A conformal image of the disc, of degree 6

The region is the image of |z| < 1 under f = z + 3z²/8 + z³/6 + z⁴/8 + z⁵/20 + z⁶/24. Bound the lowest eigenvalue λ of the continuum −∇² with a hard wall.

Bounds are rounded outwards (lower ones down, upper ones up). Gaps and percentages come from the printed bounds.

Here f′ = 1 + 3z/4 + z²/2 + z³/2 + z⁴/4 + z⁵/4. As (1 − z)f′ = 1 − z/4 − z²/4 − z⁴/4 − z⁶/4 has a positive real part, f is close-to-convex and so one-to-one (Kaplan). Pulled back to the disc, with z = r exp(iθ), the problem is −∇²ψ = λ|f′|²ψ. The area is π(1 + 9/32 + 1/12 + 1/16 + 1/80 + 1/96) ≤ 1.45000π, so with j = 2.4048255…, Faber–Krahn gives λ ≥ j²/1.45000 ≥ 3.988. The trial state 1 − r² gives λ ≤ 1/(1/6 + 3/128 + 1/240 + 1/480 + 1/3360 + 1/5376) ≤ 5.081. The torsion function solves −∇²w₁ = |f′|² term by term:

source | term of w₁ | ∫source×w₁/π
1 | (1 − r²)/4 | 0.157664
9r²/16 | 9(1 − r⁴)/256 | 0.030503
r⁴/4 | (1 − r⁶)/144 | 0.006912
r⁶/4 | (1 − r⁸)/256 | 0.004203
r⁸/16 | (1 − r¹⁰)/1600 | 0.000708
r¹⁰/16 | (1 − r¹²)/2304 | 0.000509
3r/2 × cos θ | 3(r − r³)/16 × cos θ | 293/8960
3r³/4 × cos θ | (r − r⁵)/32 × cos θ | 0.008378
r⁵/2 × cos θ | (r − r⁷)/96 × cos θ | 0.003408
r⁷/4 × cos θ | (r − r⁹)/320 × cos θ | 0.001150
r⁹/8 × cos θ | (r − r¹¹)/960 × cos θ | 0.000415
r² × cos 2θ | (r² − r⁴)/12 × cos 2θ | 0.005630
3r⁴/4 × cos 2θ | 3(r² − r⁶)/128 × cos 2θ | 0.002584
r⁶/4 × cos 2θ | (r² − r⁸)/240 × cos 2θ | 0.000583
r⁸/4 × cos 2θ | (r² − r¹⁰)/384 × cos 2θ | 0.000421
r³ × cos 3θ | (r³ − r⁵)/16 × cos 3θ | 0.002139
3r⁵/8 × cos 3θ | 3(r³ − r⁷)/320 × cos 3θ | 0.000540
r⁷/4 × cos 3θ | (r³ − r⁹)/288 × cos 3θ | 0.000259
r⁴/2 × cos 4θ | (r⁴ − r⁶)/40 × cos 4θ | 0.000320
3r⁶/8 × cos 4θ | (r⁴ − r⁸)/128 × cos 4θ | 0.000173
r⁵/2 × cos 5θ | (r⁵ − r⁷)/48 × cos 5θ | 1/8064

The last column adds up to m₁ ≤ 0.25933. The disc with the same torsional rigidity πm₁ has a lower level (Kohler-Jobin), so λ ≥ j²/√(8m₁) ≥ 4.0150. Iterate −∇²wₙ₊₁ = |f′|²wₙ exactly, with mₙ = ∫|f′|²wₙ/π and m₀ = area/π. Then wₙ has the energy m₂ₙ₋₁/m₂ₙ, an upper bound, and the variance m₂ₙ₋₂/m₂ₙ − (m₂ₙ₋₁/m₂ₙ)². From below, Payne–Rayner's (∫ψ)² ≥ (4π/λ)∫ψ² gives λ²ⁿ⁺¹ ≥ 4/m₂ₙ, and Temple can use λ₂ ≥ 7.97, twice Faber–Krahn's bound (Krahn–Szegő).

n | m₂ₙ₋₁ | m₂ₙ | variance | Payne–Rayner | Temple | upper | Temple's gap/upper | time so far
1 | 0.2593216 | 0.06197601 | 5.89 | 4.0112 | 2.628 | 4.185 | 37% | 4 ms
2 | 0.01528234 | 0.003787643 | 0.083 | 4.0247 | 4.013 | 4.035 | 0.55% | 20 ms
3 | 0.0009396196 | 0.0002331375 | 0.0029 | 4.0264 | 4.02959 | 4.03033 | 0.018% | 80 ms

The best mixtures of the first two, three and four iterates put λ in [4.020, 4.031], [4.030121, 4.030153] and [4.030149, 4.030151]. Against the last upper bound, Faber–Krahn is 1.0% too low, and Kohler-Jobin 0.38%.